The saturation field of a spin-(1, ½, ½) Heisenberg strip with three sites and one pentagon per cell

Each cell n ∈ ℤ has spins aₙ, bₙ and cₙ of lengths 1, ½ and ½ (ħ = 1), and

H = H₀ − h Sᶻ_total, with H₀ = Σₙ [aₙ·bₙ + aₙ·cₙ + cₙ·aₙ₊₁ + bₙ·bₙ₊₁].

Bracket h_sat, the least h at which the polarized state is a ground state.

Upper bounds are rounded up.

The polarized state has ⟨H₀⟩ = 3 × 1/2 + 1/4 = 1.75 per cell. A magnon (one spin lowered by a step) of momentum k costs an eigenvalue of h + T, where the Hermitian matrix T has

T_aa = −1.5, T_bb = −2 + cos k, T_cc = −2, T_ab = 0.5√2, T_ac = 0.5√2 (1 + e^(−ik)), T_bc = 0.

With u = cos k, det(h + T) = h³ + uh² − 5.5h² − 4.5uh + 8.5h − u² + 4u − 3. This is h(h² − 4.5h + 4) at k = 0 and (h − 2)(h² − 4.5h + 4) at k = π. Over all k, the largest root in h occurs at k = 0. Below it a magnon lowers the energy, so h_sat ≥ h₁ = (9 + √17)/4 ≈ 3.280776.

For each spin let ν = s − Sᶻ and β = S⁺/√(2s). Then, summing the quadratic form over sites, H = const + β†(h + T)β + V, with

V = Σₙ [ν(aₙ)ν(bₙ) + ν(aₙ)ν(cₙ) + ν(cₙ)ν(aₙ₊₁) + ν(bₙ)ν(bₙ₊₁) + (h − 1.5) ν(aₙ)(ν(aₙ) − 1)/2].

Every part is nonnegative at h₁, so h_sat = h₁ exactly.

For comparison, H is the sum of the translates of

K = (1/2) (a₁·b₁ + a₂·b₂) + a₁·c₁ + c₁·a₂ + b₁·b₂ − h[(1/2) (aᶻ₁ + aᶻ₂ + bᶻ₁ + bᶻ₂) + cᶻ₁],

whose polarized state lies below all its states with 1, 2, 3 and 4 magnons beyond h ≈ 3.28078, 3.058, 2.367 and 1.950 respectively (no larger number needs more than the highest of these), so h_sat ≤ 3.28078.

With coupling g on bₙ·bₙ₊₁, the cluster a₁…a₃ confirms each h₁ as h_sat to 0.00001:

g | h₁ | reached at
−1 | (9 + √17)/4 ≈ 3.2808 | k = 0
0.25 | (9 + √17)/4 ≈ 3.2808 | k = 0
0.5 | (9 + √17)/4 ≈ 3.2808 | k = 0
1.5 | (11 + √33)/4 ≈ 4.1861 | k = π
2 | (13 + √57)/4 ≈ 5.1375 | k = π
3 | (17 + √129)/4 ≈ 7.0895 | k = π